A moment bootstrap for the t–J model on the diamond lattice at n = 1/3

Spin-½ electrons move on an infinite three-dimensional lattice with sites A and B in each cell, and the operators c are projected so that no site is doubly occupied. Each cell's bonds, with the far end's cell offset in brackets, are A–B, B–A(1,0,0), B–A(0,1,0), B–A(0,0,1). Each site has four bonds.

  H = Σ_bonds [−t T_ij + J(S_i·S_j − (1/4) n_i n_j)],

with T_ij = Σ_σ (c†_iσ c_jσ + h.c.), n_i = n_i↑ + n_i↓ and S_i the spin at i. Here t = 1 and J = 1. There are n = 1/3 electrons per site, or 2/3 per cell, and e is the ground-state energy per site. Which families of operators raise the lower bound on e most?

Bounds on e are rounded outwards (lower ones down, upper ones up). Gaps and percentages come from the rounded bounds.

For any operators O_a, the matrix ⟨O_a† O_b⟩ is positive semidefinite. The expectation values (moments) of a ground state averaged over the symmetries of H obey this. So the least energy of all symmetric moments that do, and that have the given density, is a lower bound, which a sum of squares certifies. Sites are named by position, so B100 is site B of cell (1,0,0). The equation of motion
  [c↑(A111), H] = −[c↑(B011) + c↑(B101) + c↑(B110) + c↑(B111)] − 0.25 [n(B011) + n(B101) + n(B110) + n(B111)] c↑(A111) + 0.5([S(B011) + S(B101) + S(B110) + S(B111)]·σ c(A111))↑ + 0.5 n(A111) [c↑(B011) + c↑(B101) + c↑(B110) + c↑(B111)] − (S(A111)·σ [c(B011) + c(B101) + c(B110) + c(B111)])↑
suggests which O to try, with σ the Pauli matrices.

Positive density matrices on single bonds, kept throughout, give e ≥ −1.3334. At that optimum the amplitudes g = ⟨c†_i↑ c_j↑⟩ around a site have Σg² = 4 × 0.1667² ≈ 0.111, within Pauli's limit ⟨n↑⟩(1 − ⟨n↑⟩) = 0.167 × 0.833 ≈ 0.139. Operators are taken from windows: those of radius 0 to 2, counted in bonds, around the sites B000 A001 B001 A010 B010 B100 A101 A110 hold 8, 22 and 58 sites. Taking as O every c_i and c†_i in the largest window gives −1.1324. That optimum has Σg² = 4 × 0.116² ≈ 0.054. The site is empty, spin up or spin down with probabilities 0.667, 0.1665 and 0.1665, and Cauchy–Schwarz limits Σg² to 0.667 × 0.1665 ≈ 0.111. With windows of radius 0, 1 and 2 this bound is −1.2247, −1.1558 and −1.1324.

Upper bounds come from trial states. Uncorrelated sites, filled at random, have energy −1/18. A Fermi sea with one fixed spin direction on each site (a net spin of 0.17 per site) gives e ≤ −0.7570. Separate rods holding 3/4 of the bonds, in matrix-product states of bond dimension 50, give e ≤ −0.7202. A gap is the distance from a lower bound to −0.7570, relative to the energy −1/18 + 0.7570 ≈ 0.7014 gained over the uncorrelated sites.

Each round now tries every remaining family and keeps the best. One-site operators fill the window of radius 2, and the others that of radius 1, which has 24 bonds. Here a pair i, j is a bond; a triple i, j, k is any three connected sites; l is two bonds from i; ñ_i = n_i − 2/3. Adjoints and all spin components are included. The 5-site ρ is the density matrix of the sites A000 B000 A001 A010 A100. A ground state also has ⟨[H, O]⟩ = 0, which is tried for number-conserving O of low degree whose equation needs no new moments. Trials above a size limit were skipped. Each entry is the rise of the rounded lower bound, in percent of the distance 0.3754 from −1.1324 to the upper bound, and 0 stands for anything under 0.05.
family | new moments at first | round 1 | round 2 | round 3 | round 4
{n_i, S_i, c†_i c_j} | 128 | 8.3 | 6.2 | 0 | 0
c_i c_j | 22 | 0 | 0 | 0 | 0
ñ_i c_j | 73 | 8.2 | 8.4 | kept | kept
S_i c_j | 105 | 45.0 | kept | kept | kept
ñ_i ñ_j c_k | 439 | 0 | 1.7 | not tried | not tried
c_i c_l | 104 | 0 | 0 | 0 | 0
ñ_i c_l | 253 | 0.5 | 0.2 | 0.2 | not tried
S_i c_l | 407 | 1.7 | 2.8 | 1.0 | kept
S_i S_l | 147 | 0 | 0 | 0 | 0
5-site ρ | 51 | 37.7 | 7.3 | 0.3 | 0.8
⟨[H, O]⟩ = 0 | 0 | no equations | no equations | 0.5 | 0.3
Once S_i c_j is in, the gain from ñ_i ñ_j c_k grows from 0% to 1.7%. Most of what 5-site ρ offered in round 1 is also supplied by S_i c_j. Most of what 5-site ρ offered in round 2 is also supplied by ñ_i c_j.

In the ladder each row adds to those above it. The last columns are some uncertified means at one optimum. Sums and limits use their unrounded values.
added | moments | largest matrix | seconds for this solve alone | lower bound | gap | T_ij | S_i·S_j | n_i n_j | Σg² | its Cauchy–Schwarz limit
bonds only | 4 | 2 | <0.1 | −1.3334 | 82% | 0.667 | 0.000 | 0.000 | 0.111 | 0.111
c_i | 27 | 58 | <0.1 | −1.1324 | 54% | 0.466 | −0.075 | 0.100 | 0.054 | 0.111
S_i c_j | 132 | 106 | 0.6 | −0.9633 | 29% | 0.409 | −0.041 | 0.126 | 0.042 | 0.111
ñ_i c_j | 251 | 154 | 2 | −0.9319 | 25% | 0.411 | −0.035 | 0.081 | 0.042 | 0.111
S_i c_l | 957 | 262 | 21 | −0.9280 | 24% | 0.413 | −0.031 | 0.080 | 0.043 | 0.111
5-site ρ | 991 | 262 | 27 | −0.9251 | 24% | 0.415 | −0.028 | 0.077 | 0.043 | 0.111

From the bound −0.9251 after round 4, leaving out c_i costs 0.1405; S_i c_j costs 0.0267; S_i c_l costs 0.0058; 5-site ρ costs 0.0029; ñ_i c_j costs 0.0021.

The gap 0.1681 of the best bound splits among the terms of H by the difference of their uncertified means:
term | coefficient per site | mean in the bound | in the best trial state | part of the gap
T_ij | −2 | 0.4153 | 0.3785 | 0.0736
S_i·S_j | 2 | −0.0281 | 0.0188 | 0.0938
n_i n_j | −0.5 | 0.0767 | 0.0753 | 0.0007

Result: −0.9251 ≤ e ≤ −0.7570, a gap of 24%.